He₂³⁺ at a bond length of 2, lowest σu state: from a local energy fitted at a few configurations to a proof

An electron moves around two fixed nuclei on the z axis: A, of charge 2, at z = −1, and B, of charge 2, at z = 1. Its distances are a from A and b from B. E is the lowest level with angular momentum 0 about the z axis that is odd in z. In atomic units, without the constant Coulomb energy between A and B,
  H = −∇²/2 + V, with V = −2/a − 2/b.
A large variational calculation gives E ≈ −2.78220 (computed), and the continuum for this symmetry starts at 0. The task is to prove a lower bound without a basis set.

The configurations are |a − b| ≤ 2 ≤ a + b. Let c = (a² + b² − 4)/(2ab), the cosine of the angle between the directions to A and B. Also z = (a² − b²)/4. The lowest state is unique and has no nodes beyond those that its symmetry forces, so it is χ times a function of a and b that is symmetric in a and b, where χ = z. As ∇²χ = 0, ∇²(χf) = χΔf, where Δf = ∇²f + 2∇χ·∇f/χ. Then
  |∇a|² = 1, |∇b|² = 1, ∇a·∇b = c, Δa = 2/(az) + 4/a, Δb = 4/b − 2/(bz).

The local energy of φ = χ exp(−S) is
  W = Hφ/φ = V + ΔS/2 − |∇S|²/2.
For any state ψ of this form, integration by parts gives ⟨ψ|H − W|ψ⟩ = ∫|∇ψ − ψ∇φ/φ|²/2 ≥ 0, so E ≥ inf W (Barta's inequality). Here S must be finite inside the region. It may have cusps, but no kink across a surface, which would add a delta function to W. It is easy to choose the coefficients that maximize the lowest W on a sample of configurations, but that proves nothing, since the optimum tends to push W down wherever it is not sampled. So minimize W numerically to find a counterexample, a simple configuration where W is lower, add it to the sample, and optimize again. The coefficients are rounded one at a time, optimizing the rest again. Rounding can lower W a little. The final bound is a round number just below inf W, and its gap to E comes from the printed numbers. Where W can diverge, the constraint is that its leading coefficient is not negative. Limits are for ε → 0⁺.

Take S = α(a + b) + β(ln(2 + a) + ln(2 + b)) + γ(ln(1 + a²) + ln(1 + b²)), for which
  ∂S/∂a = α + 2γa/(1 + a²) + β/(2 + a),
  ∂S/∂b = α + 2γb/(1 + b²) + β/(2 + b),
  ΔS = 2α/(az) − 2α/(bz) + 4α/a + 4α/b + 4γ/(z(1 + a²)) + 10γ/(1 + a²) − 4γa²/(1 + a²)² − 4γ/(z(1 + b²)) + 10γ/(1 + b²) − 4γb²/(1 + b²)² + 2β/(az(2 + a)) + 4β/(a(2 + a)) − β/(2 + a)² − 2β/(bz(2 + b)) + 4β/(b(2 + b)) − β/(2 + b)².
The last two terms of S were picked by scanning about 15 simple ones, with constants sized from the variational wave function. That scan already optimized S over all configurations, and proved E ≥ −2.938 with
  S = −0.69(a + b) + 5.4(ln(2 + a) + ln(2 + b)) + 0.4(ln(1 + a²) + ln(1 + b²)).
Here the coefficients are found again from a sample, and the known optimum's gap to E sets how finely to round, and when to stop.

Begin with a sample of typical configurations, drawn at random from the variational wave function and moved to the nearest points of a coarse grid:
  a = 1.75, b = 0.25 (between A and B, on the side of B): W ≈ −9.1429 + 4.5714α + 1.5588β + 3.6014γ − (0.12571β − 0.27644γ)²
  a = 2.95, b = 1.05 (on the side of B): W ≈ −2.583 + 2.26α + 0.559β + 1.818γ − (1.392α + 0.3687β + 1.118γ)² − (0.01579β + 0.04902γ)²
  a = 2.25, b = 0.25 (on the axis, on the side of B): W ≈ −8.8889 + 6.0444α + 2.2997β + 3.9025γ − (1.4142α + 0.48065β + 0.85762γ)²
  a = 2, b = 1 (on the side of B): W = −5α²/4 − 35αβ/48 − 9αγ/4 − 31β²/288 − 53βγ/80 − 51γ²/50 + 7α/3 + 53β/96 + 47γ/25 − 3

Round 1. The best coefficients for the sample are about γ = −0.38, β = 6.64 and α = −0.388, and the lowest W in it is then −2.818.
A counterexample is a = 1.5, b = 0.5 (between A and B, on the side of B), where
  W ≈ −5.3333 + 2.6667α + 0.64109β + 2.8232γ − (0.080812β − 0.087029γ)².
With these coefficients that is −3.509. Add it to the sample.

Round 2. The best coefficients for the sample are about γ = 0.23, β = 5.7 and α = −0.615, and the lowest W in it is then −2.874.
A counterexample is a = 2.5, b = 0.5 (on the axis, on the side of B), where
  W ≈ −4.8 + 3.7333α + 1.199β + 3.2491γ − (1.4142α + 0.43998β + 1.0533γ)².
With these coefficients that is −3.050. Add it to the sample.

Round 3. The best coefficients for the sample are about γ = 0.39, β = 5.65 and α = −0.784, and the lowest W in it is then −2.882.
A counterexample is a = 1.3, b = 1 (on the side of B), where
  W ≈ −3.5385 + 2.2007α + 0.45034β + 1.9046γ − (0.70438α + 0.22412β + 0.6926γ)² − (0.018581β + 0.020515γ)².
With these coefficients that is −2.958. Add it to the sample.

Round 4. The best coefficients for the sample are about γ = 0.45, β = 5.5 and α = −0.754, and the lowest W in it is then −2.903.
A counterexample is a = 2 + ε, b = ε (at B), where
  εW → α + β/2 − 2.
With these coefficients that is −0.0040, so W → −∞. Add it to the sample.

Round 5. The best coefficients for the sample are about γ = 0.44, β = 5.5 and α = −0.75, and the lowest W in it is then −2.905.
A counterexample is a = 1.99985, b = 0.00015 (between A and B, on the side of B), where
  W ≈ −13334.333 + 6667.1667α + 3332.8021β + 4.0798991γ − (0.17674355β − 0.56549875γ)².
With these coefficients that is −3.025. Add it to the sample.

Round 6. The best coefficients for the sample are about γ = 0.44, β = 5.5 and α = −0.747, and the lowest W in it is then −2.902.
A counterexample is a = 2, b = 0.8 (on the side of B), where
  W ≈ −3.5 + 2.61α + 0.665β + 2.28γ − (1.1α + 0.333β + 0.973γ)² − (0.0479β + 0.0785γ)².
With these coefficients that is −2.946. Add it to the sample.

Round 7. The best coefficients for the sample are about γ = 0.33, β = 5.53 and α = −0.7, and the lowest W in it is then −2.922.
A counterexample is a = 2, b = 0.6 (on the side of B), where
  W ≈ −4.3333 + 3.0513α + 0.85978β + 2.7907γ − (1.0724α + 0.34027β + 0.90206γ)² − (0.062055β + 0.037963γ)².
With these coefficients that is −2.962. Add it to the sample.

Round 8. The best coefficients for the sample are about γ = 0.42, β = 5.4 and α = −0.699, and the lowest W in it is then −2.928.
No configuration is much lower now. With S = −0.699(a + b) + 5.4(ln(2 + a) + ln(2 + b)) + 0.42(ln(1 + a²) + ln(1 + b²)), the inequality W ≥ −2.94, with its denominators cleared, was verified rigorously for all configurations by Bernstein subdivision. That proves E ≥ −2.94, which leaves a gap of 0.16 to the computed E. This bound is worse than the −2.938 that the scan had already proved. Without rounding, the lowest W in the sample could reach −2.927 (computed). So no coefficients can give more than about that, and the rest of the gap needs more terms.